Order of two Bloch levels at Γ in a face-centred cubic lattice with space group Fd3̄c

A particle in the infinite continuum has H = −∇² + V, with

V = −4 C₁ − 0.8 C₂ − 0.2 C₃
C₁ = cos 2x cos 2y cos 2z
C₂ = cos 4x + cos 4y + cos 4z
C₃ = cos(5x + 3y + z) + cos(5x + 3y − z) − cos(5x − 3y + z) + cos(5x − 3y − z) − cos(5x + y + 3z) + cos(5x + y − 3z) − cos(5x − y + 3z) − cos(5x − y − 3z) + cyclic

Lengths are in units of a/2π and energies of (2πħ/a)²/2m, for a cube of side a. Reciprocal vectors G = (h, j, l) have integer entries that are all even or all odd, and |G|² = h² + j² + l².

At Bloch vector k = (0, 0, 0), sector A is even under (x, y, z) → (−x, y + π/2, z + π/2), and odd under (−z + π/2, y, −x + 3π/2) and (y + π, x, z). Sector B is odd under (−z + π/2, y, −x + 3π/2), (−y + 3π/2, −x + π/2, z) and (−x, y + π/2, z + π/2). Bound their lowest levels, E_A and E_B, and Δ = E_B − E_A. “+ cyclic” adds the two images, under x → y → z → x, of all the terms before it in its sum.

Bounds are rounded outwards (lower ones down, upper ones up), and each term in a sum's upper bound is rounded up. Percentages and bounds on Δ come from the printed numbers.

Term by term V ≥ −(4×1 + 0.8×3 + 0.2×24) = −11.2, and subdividing the cell proves V ≥ v = −6.41.

Sector A has symmetrized waves of kinetic energy 3, 11, 19, …, of which seven are needed.

function | kinetic energy t | mean square
f₁ = sin(x + y) sin z + cos(x − y) cos z | 3 | 1/2
f₂ = cos(3x + y + z) + cos(3x + y − z) + cos(3x − y + z) − cos(3x − y − z) + cyclic | 11 | 6
f₃ = cos(3x + 3y + z) − cos(3x + 3y − z) + cos(3x − 3y + z) + cos(3x − 3y − z) + cyclic | 19 | 6
f₄ = cos(5x + y + z) − cos(5x + y − z) − cos(5x − y + z) − cos(5x − y − z) + cyclic | 27 | 6
f₅ = sin(3x + 3y) sin 3z + cos(3x − 3y) cos 3z | 27 | 1/2
f₆ = sin 6x sin 2y − sin 6x sin 2z + cyclic | 40 | 3/2
f₇ = sin 6x cos 4y sin 2z − sin 6x sin 2y cos 4z + cyclic | 56 | 3/4

C₁f₁ = (1/8) f₁ + (1/16) f₂ + (1/16) f₃ + (1/8) f₅
C₂f₁ = (1/4) f₂ − (1/4) f₄
C₃f₁ = −f₆ + f₇
Vf₁ = −0.5 f₁ − 0.45 f₂ − 0.25 f₃ + 0.2 f₄ − 0.5 f₅ + 0.2 f₆ − 0.2 f₇

So f₁ has energy θ = 3 − 0.5 = 2.5, and squared couplings (after normalization) w₂ = 0.45²×12 = 2.43, w₃ = 0.25²×12 = 0.75, w₄ = 0.2²×12 = 0.48, w₅ = 0.5² = 0.25, w₆ = 0.2²×3 = 0.12 and w₇ = 0.2²×(3/2) = 0.06. Orthogonal to f₁, H ≥ t + v ≥ 11 − 6.41 = 4.59. By the Schur complement, any E below 4.59 with Σ w/(t + v − E) ≤ θ − E is a lower bound. At E = 1.57 the sum is 2.43/3.02 + 0.75/11.02 + 0.73/19.02 + 0.12/32.02 + 0.06/48.02 ≤ 0.805 + 0.069 + 0.039 + 0.004 + 0.002 = 0.919, and θ − E = 0.93, so E_A ≥ 1.57. Temple's inequality, with variance Σw = 4.09 and the second level at least 4.59, gives 2.5 − 4.09/2.09 ≥ 0.54. V averages −1 in f₂, so f₁ + u f₂ has energy (2.5 − 10.8 u + 120 u²)/(1 + 12 u²), and u = 0.058 gives E_A ≤ 2.19.

Sector B starts at t = 3, 11, 19, …, of which eight are needed.

function | t | mean square
g₁ = sin(x + y) cos z + cos(x − y) sin z | 3 | 1/2
g₂ = sin(3x + y + z) − sin(3x + y − z) − sin(3x − y + z) − sin(3x − y − z) + cyclic | 11 | 6
g₃ = sin(3x + 3y + z) + sin(3x + 3y − z) − sin(3x − 3y + z) + sin(3x − 3y − z) + cyclic | 19 | 6
g₄ = cos 4x sin 2y − cos 4x sin 2z + cyclic | 20 | 3/2
g₅ = sin(5x + y + z) + sin(5x + y − z) + sin(5x − y + z) − sin(5x − y − z) + cyclic | 27 | 6
g₆ = sin(3x + 3y) cos 3z + cos(3x − 3y) sin 3z | 27 | 1/2
g₇ = sin 6x cos 4y − sin 6x cos 4z + cyclic | 52 | 3/2
g₈ = cos 6x sin 4y cos 2z − cos 6x cos 2y sin 4z + cyclic | 56 | 3/4

C₁g₁ = −(1/8) g₁ − (1/16) g₂ + (1/16) g₃ + (1/8) g₆
C₂g₁ = (1/4) g₂ + (1/4) g₅
C₃g₁ = −g₄ + g₇ + g₈
Vg₁ = 0.5 g₁ + 0.05 g₂ − 0.25 g₃ + 0.2 g₄ − 0.2 g₅ − 0.5 g₆ − 0.2 g₇ − 0.2 g₈

Here θ = 3 + 0.5 = 3.5, and w₂ = 0.05²×12 = 0.03, w₃ = 0.25²×12 = 0.75, w₄ = 0.2²×3 = 0.12, w₅ = 0.2²×12 = 0.48, w₆ = 0.5² = 0.25, w₇ = 0.2²×3 = 0.12 and w₈ = 0.2²×(3/2) = 0.06. E must stay below 11 − 6.41 = 4.59. At E = 3.33 the sum is 0.03/1.26 + 0.75/9.26 + 0.12/10.26 + 0.73/17.26 + 0.12/42.26 + 0.06/46.26 ≤ 0.024 + 0.081 + 0.012 + 0.043 + 0.003 + 0.002 = 0.165, and θ − E = 0.17, so E_B ≥ 3.33. Temple's inequality, with variance Σw = 1.81, gives 3.5 − 1.81/1.09 ≥ 1.83. V averages 0 in g₃, so g₁ + u g₃ has energy (3.5 − 6 u + 228 u²)/(1 + 12 u²), and u = 0.016 gives E_B ≤ 3.46.

So far 1.14 ≤ Δ ≤ 1.89, which already puts A lower. Now let P project on a sector's n functions of least kinetic energy, listed above or not. Ritz's upper bound ignores the rest. Schur's lower bound keeps the couplings to them, but lowers V to −6.41 among them. Aronszajn's lowers W = V + 6.41 ≥ 0 to WP(PWP)⁻¹PW, and also bounds the second level, which Temple's inequality needs.

sector | n | Ritz (upper) | Schur | Aronszajn | Temple | (upper − best lower)/splitting | time
A | 1 | 2.50 | 1.58 | 1.68 | 1.21 | 62% | 6 ms
A | 3 | 2.117 | 2.052 | 2.054 | 1.950 | 4.7% | 4 ms
A | 7 | 2.0682 | 2.0655 | 2.0655 | 2.0537 | 0.20% | 4 ms
A | 16 | 2.065879 | 2.065825 | 2.065825 | 2.065371 | 0.0041% | 7 ms
A | 36 | 2.06582911 | 2.06582899 | 2.06582899 | 2.06582717 | 9.0×10⁻⁶% | 8 ms
B | 1 | 3.50 | 3.33 | 3.34 | 1.87 | 12% | 4 ms
B | 3 | 3.448 | 3.380 | 3.382 | 3.308 | 5.0% | 6 ms
B | 7 | 3.4024 | 3.3980 | 3.3980 | 3.3805 | 0.33% | 5 ms
B | 16 | 3.398647 | 3.398628 | 3.398628 | 3.398485 | 0.0014% | 7 ms

Hence 1.33279889 ≤ Δ ≤ 1.33281801, and A is lower. Among all the levels at this k (uncertified), E_A is band 5 and E_B is band 12.

First-order perturbation theory gives Δ = 1. Second order gives 2.5 − 2.43/8 − 0.75/16 − 0.73/24 − 0.12/37 − 0.06/53 ≈ 2.11458 for A, which is provably too high, by about 3.7% of |Δ|. For B it gives 3.5 − 0.03/8 − 0.75/16 − 0.12/17 − 0.73/24 − 0.12/49 − 0.06/53 ≈ 3.40832, which is provably too high, by about 0.73% of |Δ|.

Against E_B ≈ 3.398630 (from a more precise calculation), at n = 7 the Ritz value, 3.402346, is 0.003716 too high and the Schur bound, 3.398044, is 0.000586 too low. The omitted part of the state has mean kinetic energy 53 and mean potential 0.4 (uncertified), where the bound assumes −6.41. Giving every omitted function the least of their kinetic energies, 43, makes the Schur bound 3.396732, which multiplies its error by 3.2. Using the floor −11.2 instead makes the Schur bound 3.397507, which multiplies its error by 1.9.